A relativistic kinetic energy with a quartic potential on the line

(a) A particle on the line has H = √(p² + M²) + V with M = 2 and V = x⁴/4 − |x|³/2 + x² (ħ = c = 1). Enclose its lowest energy E₀.
(b) As in (a), with V = x⁴/4 − |x|³/2 + 2x².
(c) As in (a), with V = x⁴/4 − |x|³/2 + 4x².

Bounds are rounded outwards (lower ones down, upper ones up). Gaps and percentages come from the rounded numbers as printed.

(a) As e^(−t|p|) preserves positivity, Barta's |p| ≥ (|p|φ)/φ holds for φ > 0. On the Poisson kernel b(b² + x²)^(−1), |p| acts as −∂/∂b. Take x > 0, since all terms are even. By Cauchy–Schwarz, √(p² + M²) ≥ k|p| + M√(1 − k²) for 0 ≤ k ≤ 1.

φ = (16/25 + x²)^(−1) gives |p| ≥ (4/5 − 5x²/4)/(16/25 + x²). With k = 5/13 and U = V + (5/13)((4/5 − 5x²/4)/(16/25 + x²)),
  (25x² + 16)(U − 2/5) = 25x⁶/4 − 25x⁵/2 + 29x⁴ − 8x³ − 313x²/52 + 84/65 = (25/4)x⁴(x − 1)² + (x − 1/2)²(91x²/4 + 59x/4 + 6889/2704) + (335/676)(x − 23/20)² ≥ 0
so E₀ ≥ 2/5 + 24/13 = 146/65 > 2.246.

Upper bound. The state ψ = e^(−a²x²/2) has ⟨H⟩ ≤ √(a²/2 + 4) + 3/(16a⁴) − 1/(2√π·a³) + 1/(2a²), by concavity of the root. That is least near a = 1.37, and a = 4/3 gives E₀ ≤ 2√11/3 + 243/4096 − 27/(128√π) + 9/32 < 2.433.

So 2.246 ≤ E₀ ≤ 2.433, a gap of 45% of the height above M + min V (0.416). Numerically (uncertified) E₀ ≈ 2.4157. On the same scale the lower bound misses it by 41%, and the upper by 4.2%.

(b) φ = (4/9 + x²)^(−1) gives |p| ≥ (2/3 − 3x²/2)/(4/9 + x²). With k = 5/13 and U = V + (5/13)((2/3 − 3x²/2)/(4/9 + x²)),
  (9x² + 4)(U − 8/15) = 9x⁶/4 − 9x⁵/2 + 19x⁴ − 2x³ − 259x²/130 + 34/195 = (9/4)x⁴(x − 1)² + (x − 1/3)²(67x²/4 + 55x/6 + 102/65) + 179x²/260 + 97x/3510 ≥ 0
so E₀ ≥ 8/15 + 24/13 = 464/195 > 2.379.

Upper bound. The state ψ = e^(−a²x²/2) has ⟨H⟩ ≤ √(a²/2 + 4) + 3/(16a⁴) − 1/(2√π·a³) + 1/a², by concavity of the root. That is least near a = 1.69, and a = 5/3 gives E₀ ≤ √194/6 + 243/10000 − 27/(250√π) + 9/25 < 2.645.

So 2.379 ≤ E₀ ≤ 2.645, a gap of 43% of the height above M + min V (0.612). Numerically (uncertified) E₀ ≈ 2.6117. On the same scale the lower bound misses it by 38%, and the upper by 5.4%.

(c) φ = (1/4 + x²)^(−1) gives |p| ≥ (1/2 − 2x²)/(1/4 + x²). With k = 5/13 and U = V + (5/13)((1/2 − 2x²)/(1/4 + x²)),
  (4x² + 1)(U − 7/10) = x⁶ − 2x⁵ + 65x⁴/4 − x³/2 − 122x²/65 + 9/130 = x⁴(x − 1)² + (x − 1/4)²(61x²/4 + 57x/8 + 6399/20800) + (2209/5200)(x − 129/376)² ≥ 0
so E₀ ≥ 7/10 + 24/13 = 331/130 > 2.546.

Upper bound. The state ψ = e^(−a²x²/2) has ⟨H⟩ ≤ √(a²/2 + 4) + 3/(16a⁴) − 1/(2√π·a³) + 2/a², by concavity of the root. That is least near a = 2.08, and a = 2 gives E₀ ≤ √6 + 3/256 − 1/(16√π) + 1/2 < 2.926.

So 2.546 ≤ E₀ ≤ 2.926, a gap of 44% of the height above M + min V (0.864). Numerically (uncertified) E₀ ≈ 2.8639. On the same scale the lower bound misses it by 37%, and the upper by 7.2%.